Bosons with density-assisted hopping on the hyperkagome lattice at filling 1/2

Each site of the infinite hyperkagome lattice (corner-sharing triangles in three dimensions) holds any number of bosons, n = b†b. A site has 4 neighbours.
H = −Σ_⟨ij⟩ K_ij + Σ u_i, with K_ij = b_i†b_j + 0.1b_i†(n_i + n_j)b_j + h.c. and u = 2n(n − 1).
Bound e, the lowest energy per site at mean density ⟨n⟩ = 1/2.

Bounds and percentage ranges are rounded outwards (lower ends down, upper ends up). Gaps and other percentages come from the printed numbers.

Anderson's bound writes H as a sum of overlapping cluster Hamiltonians h, each at least its lowest level. A chemical potential handles the density: replacing u by v = u + 3.1n shifts e by 1.55. Each h conserves N = Σ n, so small N can be diagonalized (levels at or near the minimum are rounded down, to certified floors). For the tail of large N, h is bounded by a sum of one-site floors, since K_ij ≤ κ_i + κ_j with κ = 0.9n + 0.2n².
A bond has h = −K₁₂ + ¼(v₁ + v₂). On |1, 1⟩, |2, 0⟩ (symmetrized) it is [1.55, −2.2; −2.2, 2.55]. For N = 0…3 the lowest levels are 0, −0.2251, −0.206, 0.098. For whole n the floor is 0.3n² − 0.625n ≥ 0.3n − 0.65 on each end, so h ≥ 0.3N − 1.3, which is at least −0.1 from N = 4 on. So e ≥ −1.55 + 2 × (−0.2251) ≥ −2.001.

For the star of bonds around a site, let h be 0.53u + 1.65n at the centre, plus the mean of 0.47u + 1.64n − 2K over its 4 neighbours. For N = 0…6 the lowest levels are 0, −0.147, −0.2171, −0.2172, −0.147, −0.006, 0.208, and none is below 0.496 from there to N = 9. For whole n the floor is 0.66n² − 1.21n ≥ 0.39n − 0.94 on the centre and 0.135n² − 0.275n ≥ 0.39n − 0.79 on each of 4 tips, so h ≥ 0.39N − 4.1, which is at least −0.2 from N = 10 on. The stars add up to H with u replaced by u + 3.29n, so e ≥ −1.645 − 0.2172 ≥ −1.863.

Trial states bound e from above. The best Gutzwiller product of one-site states that was found has probabilities P(0), P(1), … ≈ 0.570, 0.365, 0.061, 0.004, <0.001, … with |⟨b⟩| = 0.70. From its unrounded amplitudes, on-site energy 0.3003 and hopping −2.0925 give e ≤ −1.792. Products of clusters of 2 sites, holding 1/4 of the bonds, give −1.794. Those of 3 sites, holding 1/2 of the bonds, give −1.797.

In the table, a cluster's bonds first have equal weights within a class, each with its share of its ends. Then each u, n and bond gets its own weight. The chemical potential is optimized for every entry. Sectors up to the listed N are certified one by one, on symmetric states, which hold the lowest level by Perron–Frobenius. A double star is a bond and every bond that touches it. A star's rim is the bonds among its tips. 'With all neighbours' adds every adjacent site, and all bonds among them. An asterisk means that the tail's floor is reached, so a higher N could do better. Gaps from the reweighted bounds to −1.797 are relative to T = 2.08, the size of the hopping energy in the cluster product.
clusters | sites | N ≤ | states in the largest sector | e ≥ (equal) | e ≥ (reweighted) | gap | seconds
bonds | 2 | 24 | 13 | −2.001 | −2.001 | 9.8% | 0.08
triangles | 3 | 7 | 8 | −1.900 | −1.900 | 5.0% | 0.05
stars | 5 | 10 | 94 | −1.863 | −1.863 | 3.2% | 0.2
stars with their rims | 5 | 10 | 174 | −1.865 | −1.863 | 3.2% | 0.2
double stars | 7 | 14 | 6668 | −1.847 | −1.846 | 2.4% | 2
bonds with all neighbours | 7 | 14 | 6668 | −1.851 | −1.846 | 2.4% | 2
triangles with all neighbours | 9 | 17 | 38114 | −1.843 | −1.837* | 1.9% | 16

For the triangles with all neighbours, leaving the weights of n, of u or of the bonds unoptimized gives −1.841, −1.843 or −1.842. With all weights free, also making equivalent sites agree on every P(n) up to n = 4 adds nothing visible. Thus −1.837 ≤ e ≤ −1.797, and the Gutzwiller bound is too high by 0.24% to 2.2% of T.

With the hopping scaled by s, using reweighted double stars:
s | e ≥ | Gutzwiller e ≤ | its largest |⟨b⟩|
1/4 | −0.374 | −0.330 | 0.62
1/2 | −0.836 | −0.778 | 0.67
3/4 | −1.334 | −1.275 | 0.69
5/4 | −2.367 | −2.319 | 0.70
As e is concave in s, the true hopping energy at s = 1 is at least (−2.367 + 1.797)/0.25 = −2.28 and at most (−1.797 + 0.836)/0.5 = −1.922.